Two proposed lower bounds for Br¹³⁺

In atomic units and in the continuum, 22 electrons around a fixed charge 35 have H = Σ (pᵢ²/2 − 35/rᵢ) + Σ 1/rᵢⱼ, with 231 pairs. E is the lowest energy.
Test these claims.
(a) The shells hold 2, 8, 12. Each electron is screened by those in lower shells and by half of the others in its own, so E ≥ −2·34.5²/2 − 8·29.5²/8 − 12·19.5²/18.
(b) The repulsion is at least the Hartree energy, and so at least its tangent at a cloud with potential 22(1/r − 7.7/(e^(7.7r) − 1)), whose self-energy is below 22²·7.7/7. The screened levels sum to at least −2064.8, so E ≥ −2064.8 − 22²·7.7/7.

Final and intermediate bounds are rounded outwards (lower ones down, upper ones up) unless marked otherwise, with their coefficients rounded in the safe direction. The gap comes from the printed bounds.

1. A trial state. For this bound, take the filling 1s² 2p⁶ 2s² 3d¹⁰ 3s², which needn't be the atom's own. Average over determinants and drop exchange. By Newton's theorem each pair repels by at most ⟨1/r⟩ of its later member, so each subshell sees a point charge Z* and can be hydrogenic. Within a nodeless one there is a further factor 1 − C(4n, 2n)/16ⁿ, at most 5/8 for 1s, 0.73 for 2p and 0.78 for 3d. Some combination of hydrogenic 1s, 2s and 3s is orthogonal to the 1s and 2s already chosen, and serves as 3s with energy at most −Z*²/18; likewise for 2s.
1s²: Z* = 35 − 5/16 = 34.6875, energy −2·34.6875²/2 ≤ −1203
2p⁶: Z* = 35 − 2 − 2.5·0.73 = 31.175, energy −6·31.175²/8 ≤ −728
2s²: Z* = 35 − 8 − 0.5 = 26.5, energy −2·26.5²/8 ≤ −175
3d¹⁰: Z* = 35 − 10 − 4.5·0.78 = 21.49, energy −10·21.49²/18 ≤ −256
3s²: Z* = 35 − 20 − 0.5 = 14.5, energy −2·14.5²/18 ≤ −23
The sum gives E ≤ −2385.

2. A bound that holds. The bare shells give −(1225/2)·(2 + 8/4 + 12/9) ≥ −3267. Let v = δ/(e^(δr) − 1). Lowering the centrifugal 1/r² to v² + δv makes −35v solvable (Eckart), with levels −(35/n − nδ/2)²/2 for all ℓ < n. Once n²δ ≥ 70 a level counts as 0, which is higher. Their filled sum is at least
S = −(35 − δ/2)² − 4(35/2 − δ)² − 6(35/3 − 3δ/2)² = −9800/3 + 385δ − 71δ²/4.
A cloud with potential Q(1/r − v) turns p²/2 − 35/r into Q/35 of the screened operator plus 1 − Q/35 of the bare one, and each is filled separately. The kernel (1 − e^(−μr))/r < 1/r is positive definite, and completing its square about a potential u(r)/r with u(0) = 0 gives Σ 1/rᵢⱼ ≥ Σ u(rᵢ)/rᵢ − ½∫(u′² + u″²/μ²)dr − 11μ. For u = Q(1 − rv) the integral term is Q²(δ + δ³/(5μ²))(15 − π²)/36, and (15 − π²)/36 < 1/7. The rows show the best Q from a scan of integers, and one other.
Q = 22, μ = 1.4δ: E ≥ (22/35)S − (13/35)·3267 − (484/7 + 484/(35·1.4²) + 22·1.4/2)δ ≥ −3267 + 150.4δ − 11.16δ², at least −2761 for δ = 6.7.
Q = 25, μ = 1.5δ: E ≥ (5/7)S − (2/7)·3267 − (625/7 + 625/(35·1.5²) + 22·1.5/2)δ ≥ −3267 + 161.2δ − 12.68δ², at least −2755 for δ = 6.4.

3. The claims.
(a) comes to −2314, and is false: the trial state lies at least 71 below it. Newton's theorem makes that the most screening, not the least, so the number is an upper bound.
(b) comes to about −2597, which the bounds here don't decide. The argument fails. The Hartree energy counts 22²/2 pairs where there are 231, and knows nothing of exchange or correlation. Step 2 pays for that through μ.

Result: −2755 ≤ E ≤ −2385. The gap is 15.5% of the trial state's total binding, 2385.